Quantum Max Cut on a graph with 5 vertices and 6 edges, with weights

On 5 qubits, hᵢⱼ = (1 − SWAPᵢⱼ)/2 projects on a singlet. Bound the top eigenvalue λ of Σ w hᵢⱼ over the 6 edges:
w = 2 on 1–3, 2–3, 3–4, 3–5
w = 1 on 1–2, 4–5

Bounds are rounded outwards (lower ones down, upper ones up). Percentages come from the printed bounds, and the share of λ that the matching achieves is rounded down.

Any state's score bounds λ from below. A maximum cut, {1,2,4,5} | {3}, misses 1–2, 4–5, and scores 8/2 as a product state. Singlets on the matching 1–2, 3–5 leave 1/4 on the other edges, and score 3 + 7/4 = 4.75.

From above, a star of d edges has Σh ≤ (d+1)/2, so the positive parts of 2⟨h⟩ − 1 form a fractional matching. Its dual, yᵢ + yⱼ ≥ w with y = 3/2 on {3} and 1/2 on {1,2,4,5}, gives λ ≤ (10 + 3.5)/2 = 6.75.

Squares of Hermitian operators are nonnegative, and expand by h² = h and {hᵢⱼ, hᵢₖ} = (hᵢⱼ + hᵢₖ − hⱼₖ)/2. Images are under the 8 symmetries generated by (4 5), (1 2) and (1 4)(2 5).
  (7 − 3(h₁₃ + h₂₃ + h₃₄ + h₃₅))² = 49 − 19.5(h₁₃ + h₂₃ + h₃₄ + h₃₅) − 4.5(h₁₂ + h₁₄ + h₁₅ + h₂₄ + h₂₅ + h₄₅), weight 4
  (3 − 2(h₁₂ + h₁₃ + h₂₃))² = 9 − 6(h₁₂ + h₁₃ + h₂₃), weight 7, 2 images
The weighted sum is ≥ 0, with constant 4×49 + 2×7×9 = 322. Dropping non-edges, each coefficient of −h should reach 60w:
  1–2, 4–5: 4×4.5 + 7×6 = 60
  1–3, 2–3, 3–4, 3–5: 4×19.5 + 7×6 = 120
So λ ≤ 322/60 < 5.3667.

Diagonalization certifies 4.99999 ≤ λ ≤ 5.00001. Measured from the lower end, the stars are 35% off and these squares 7.3%. At level k of a hierarchy, a semidefinite program finds the best sum of squares of degree-k polynomials in Paulis or swaps:
  Pauli level 1 (3 moments): λ ≤ 7.0001, 40% off
  swap level 1 (7 moments): λ ≤ 5.1542, 3.1% off
  Pauli level 2 (7 moments): λ ≤ 5.0857, 1.7% off
  swap level 2 (7 moments): λ ≤ 5.00001, <0.001% off

Uncertified ⟨h⟩ at swap level 1 (in brackets, one of several top eigenstates, symmetrized), for one edge of each symmetry class: 0.32 (0.50) on 1–2, 0.57 (0.50) on 1–3.

Total spin 5/2 scores 0. For each lower total spin S, the top eigenvalue, and its bound from swap level 1 with ⟨hS²⟩ = S(S+1)⟨h⟩ imposed:
  S = 3/2, irrep [4,1], dimension 5 − 1 = 4: 5; bound 5.001
  S = 1/2, irrep [3,2], dimension 10 − 5 = 5: 5; bound 5.001
Only S = 1/2 and 3/2 have bounds reaching λ.

By the printed squares alone, the matching achieves 4.75/5.3667 ≥ 88.5% of λ.